Is there a gap in a qutrit chain with the moves 11 ↔ 20 and 12 ↔ 21?

Each site of an infinite chain has the states |0⟩, |1⟩, |2⟩, and H = Σhᵢ, where hᵢ acts on 2 consecutive sites as 3P₁ + P₂, with orthogonal projectors on
P₁: |11⟩ − |20⟩
P₂: |12⟩ − 2|21⟩
Bound Δ, the infimum of the positive spectrum over all finite defects and domain walls between zero-energy states.

All bounds are rounded outwards (lower ones down, upper ones up). The percentage width comes from the printed bounds.

The moves conserve the count N(1) + 2N(2). Up to period 3, the repeating patterns on which no term acts are 0, 2, 01 and 001.

Upper bounds. H maps a finite defect in such patterns only to other shapes and positions of it, and any positive level among these is at least Δ (z is the Bloch phase per step, tried at ±1). A search of hundreds of defects for low levels gave these examples:
- …000 2 000… and …000 11 000… form a closed class, which stays in place. On it 2H = [[3,−3], [−3,3]]. Here there is 1 zero mode, and the next level is 3.
- …222 1 222… only hops, in steps of 1. On it 5H = 5 − 2z − 2z⁻¹. At z = 1 this is 1/5.
- …000 122 000… belongs to a closed class of 21 shapes, which stays in place. Here there is 1 zero mode, and the next level is at most 0.1810.
- …0101 22 0101… reaches 127 shapes. Keeping 3, 10, 40, 127 of them, always adding the narrowest neighbour (widths up to 3, 4, 6, 7), and minimizing ⟨H²⟩/⟨H⟩, which ignores zero modes, gives Δ ≤ 0.818, 0.723, 0.155, 0.137.

On 3 sites, h₁+h₂ splits the strings on which it acts into connected classes:
011 020 (and 1 more with this spectrum): [[3,−3], [−3,3]]/2, eigenvalues 0, 3
012 021: [[1,−2], [−2,4]]/5, eigenvalues 0, 1
111 120 201 210: [[30,−15,−15,0], [−15,17,0,−4], [−15,0,15,0], [0,−4,0,8]]/10, characteristic polynomial x(20x³ − 140x² + 249x − 117), eigenvalues 0, 0.758, 1.70, 4.54
112 121 202 211 220: [[17,−4,−15,0,0], [−4,10,0,−4,0], [−15,0,15,0,0], [0,−4,0,23,−15], [0,0,0,−15,15]]/10, characteristic polynomial x(50x⁴ − 400x³ + 1017x² − 852x + 171), eigenvalues 0, 0.290, 1.07, 3.14, 3.50
122 212 221: [[1,−2,0], [−2,5,−2], [0,−2,4]]/5, eigenvalues 0, 3/5, 7/5

Lower bounds. Let εₘ be the least nonzero level of m consecutive terms with open ends. Terms more than 1 apart commute, so their products are ≥ 0, and ‖h‖ ≤ 3. Squaring the block and adding its translates, as Knabe did, then gives Δ ≥ (mεₘ − 3)/(m − 1), which no length below makes positive. More flexibly, a semidefinite program makes Σᵢⱼhᵢhⱼ/(m − |i − j|) − γΣhᵢ/m + Y⊗1 − 1⊗Y ≥ 0 on the block, where Y acts on the excited states of m − 1 terms, within each class of strings that they connect. Over all translates Y cancels and only distant products are missing, so H² ≥ γH and Δ ≥ γ.
m | largest matrix | εₘ ≥ | in the class of | unknowns in Y | γ | seconds
2 | 5 | 0.2901 | 112 | 2 | fails (≈ −0.56) | 0.02
3 | 12 | 0.1890 | 1112 | 22 | 0.0130 | 0.06
4 | 30 | 0.1586 | 11112 | 177 | 0.0860 | 0.2
5 | 76 | 0.1396 | 111112 | 1316 | 0.0945 | 1
6 | 196 | 0.1288 | 1111112 | – | not run | 0.1

What mattered at m = 5. Each version of that inequality is limited by a worst block state (uncertified), whose products at distance 0, 1, … add up to about the best γ, in units of its energy. With Y = 0 it has 10, 28, 29, 26, 7% of its energy on successive terms, whereas Y forces equal shares.
version | % of its energy in the leading parts of h | products by distance | γ
Y = 0 | P₂: 87, P₁: 13 | 1.251, −1.455, 0.093, 0.003, 0.0001 | none
no products beyond distance 1 | P₂: 78, P₁: 22 | 1.447, −1.525 | none
full | P₂: 89, P₁: 11 | 1.2140, −1.1930, 0.0675, 0.0054, 0.0007 | 0.0945

So 0.0945 ≤ Δ ≤ 0.137, a width of 31% of the upper bound.